Classical Heisenberg spins on the oblique lattice, with J₁, J₂, J₃, J₄ and J₅′

The infinite oblique lattice consists of the integer points (x, y), with metric R² = 3x² + 2xy + 4y². Each site has a classical unit vector S in three dimensions, and H = Σ J Sᵢ·Sⱼ, counting each pair once, with couplings labelled by symmetry class.

class | R² | example | pairs per site
1 | 3 | (0,0) to (1,0) | 1
2 | 4 | (0,0) to (0,1) | 1
3 | 5 | (1,0) to (0,1) | 1
4 | 9 | (0,0) to (1,1) | 1
5′ | 12 | (0,0) to (2,0), a site at its midpoint | 1

Bound the ground-state energy per site, E₀, for (J₁, J₂, J₃, J₄, J₅′) = (10, 3, 6, 1, 1), (5, 4, 1, 1, 1), (−10, 4, −5, −2, 1) and (6, −4, −4, −2, 1).

Upper bounds given as decimals are rounded up. Gaps come from the printed bounds.

The Luttinger–Tisza method relaxes |S| = 1 on every site to ⟨|S|²⟩ = 1 on average. The energy is then a quadratic form in Fourier modes, so E₀ ≥ min λ(k), where λ is Λ = ½ Σ J e^(ik·r), summed over the separations r. Here k·r = ux + vy.
Λ = J₁ cos u + J₂ cos v + J₃ cos(u−v) + J₄ cos(u+v) + J₅′ cos 2u

Symmetric points of the zone give:
k₁ = (0°, 0°): J₁ + J₂ + J₃ + J₄ + J₅′
k₂ = (180°, 0°): J₂ + J₅′ − J₁ − J₃ − J₄
k₃ = (0°, 180°): J₁ − J₂ − J₃ − J₄ + J₅′
k₄ = (180°, 180°): J₃ + J₄ + J₅′ − J₁ − J₂

For (10, 3, 6, 1, 1), in terms of each class's mean C = ⟨Sᵢ·Sⱼ⟩, the energy per site is E = 10C₁ + 3C₂ + 6C₃ + C₄ + C₅′ ≥ −21. A squared sum of the spins a, b, c, … of a cluster is never negative, and averaging it over the cluster's symmetry images constrains these means. Brackets give the classes of its pairs.
On the straight row a (0,0), b (1,0), c (2,0) [ab, bc in class 1; ac in 5′], ⟨|a + 2b + c|²⟩ = 6 + 8C₁ + 2C₅′, so L₁ = 3 + 4C₁ + C₅′ ≥ 0.
On the triangle a (0,0), b (1,0), c (0,1) [ab in 1; ac in 2; bc in 3], ⟨|a + 2b + c|²⟩ = 6 + 4C₁ + 2C₂ + 4C₃, so L₂ = 3 + 2C₁ + C₂ + 2C₃ ≥ 0. So E + 13 = L₁ + 3L₂ + (1 + C₄) ≥ 0.
In floating point, λ = 21, −13, 1, −5 at the symmetric points. The least found is −13, at k₂.
Collinear spins at azimuth k·r on the site at r, with k = (180°, 0°), all at polar angle 90° (as whenever none is given), have C = (−1, 1, −1, −1, 1) and E = −13. So E₀ = −13. Relative to the size of the upper bound, the gaps were 62% (bonds) and 0 (squares). The lower bound used only ⟨|S|²⟩ = 1, so it holds for every mode. The uniform mode has eigenvalue 21, so at magnetization M, E ≥ −13 + 34M², and a field h ≥ 68, which adds −hM, saturates the spins.

For (5, 4, 1, 1, 1), E = 5C₁ + 4C₂ + C₃ + C₄ + C₅′ ≥ −12.
On the sites of L₁, L₃ = ⟨|2a + 3b + 2c|²⟩ = 17 + 24C₁ + 8C₅′ ≥ 0.
On the parallelogram a (0,0), b (1,0), c (0,1), d (1,1) [ab, cd in 1; ac, bd in 2; bc in 3; ad in 4], ⟨|a + b + c + d|²⟩ = 4 + 4C₁ + 4C₂ + 2C₃ + 2C₄, so L₄ = 2 + 2C₁ + 2C₂ + C₃ + C₄ ≥ 0. So E + 49/8 = (1/8)L₃ + L₄ + 2(1 + C₂) ≥ 0.
Here λ = 12, −2, 0, −6 at the symmetric points. A numerical search suggests the line k = (q, 180°). Along it, with t = cos q, λ = 2t² + 3t − 5, which is least at t = −3/4, where it is −49/8. The least found is −49/8, at k = (138.6°, 180°).
Coplanar spins with k = (138.6°, 180°) have C = (−0.75011107, −1, 0.75011107, 0.75011107, 0.12533323) and E ≤ −6.1249. So −49/8 ≤ E₀ ≤ −6.1249. The gaps were 96% (bonds) and 0.0016% (squares, at the level of rounding).

For (−10, 4, −5, −2, 1), E = −10C₁ + 4C₂ − 5C₃ − 2C₄ + C₅′ ≥ −22.
On the sites of L₂, ⟨|2a − 3b + c|²⟩ = 14 − 12C₁ + 4C₂ − 6C₃, so L₅ = 7 − 6C₁ + 2C₂ − 3C₃ ≥ 0.
On a (−1,0), b (0,0), c (1,0), d (0,1) [ab, bc in 1; bd in 2; cd in 3; ad in 4; ac in 5′], ⟨|b + d − a − c|²⟩ = 4 − 4C₁ + 2C₂ − 2C₃ − 2C₄ + 2C₅′, so L₆ = 2 − 2C₁ + C₂ − C₃ − C₄ + C₅′ ≥ 0. So E + 12 = L₅ + 2L₆ + (1 − C₅′) ≥ 0.
Here λ = −12, 22, −6, 0 at the symmetric points. The least found is −12, at k₁.
Collinear spins with k = (0°, 0°) have C = (1, 1, 1, 1, 1) and E = −12. So E₀ = −12. The gaps were 83% (bonds) and 0 (squares).

For (6, −4, −4, −2, 1), E = 6C₁ − 4C₂ − 4C₃ − 2C₄ + C₅′ ≥ −17.
On the sites of L₂, ⟨|a + 2b − c|²⟩ = 6 + 4C₁ − 2C₂ − 4C₃, so L₇ = 3 + 2C₁ − C₂ − 2C₃ ≥ 0.
On the sites of L₄, ⟨|a + b − c − d|²⟩ = 4 + 4C₁ − 4C₂ − 2C₃ − 2C₄, so L₈ = 2 + 2C₁ − 2C₂ − C₃ − C₄ ≥ 0.
On the sites of L₆, ⟨|a + b + c − d|²⟩ = 4 + 4C₁ − 2C₂ − 2C₃ − 2C₄ + 2C₅′, so L₉ = 2 + 2C₁ − C₂ − C₃ − C₄ + C₅′ ≥ 0. So E + 7 = L₇ + L₈ + L₉ ≥ 0.
Here λ = −3, −3, 17, −7 at the symmetric points. The least found is −7, at k₄.
Collinear spins with k = (180°, 180°) have C = (−1, −1, 1, 1, 1) and E = −7. So E₀ = −7. The gaps were 143% (bonds) and 0 (squares).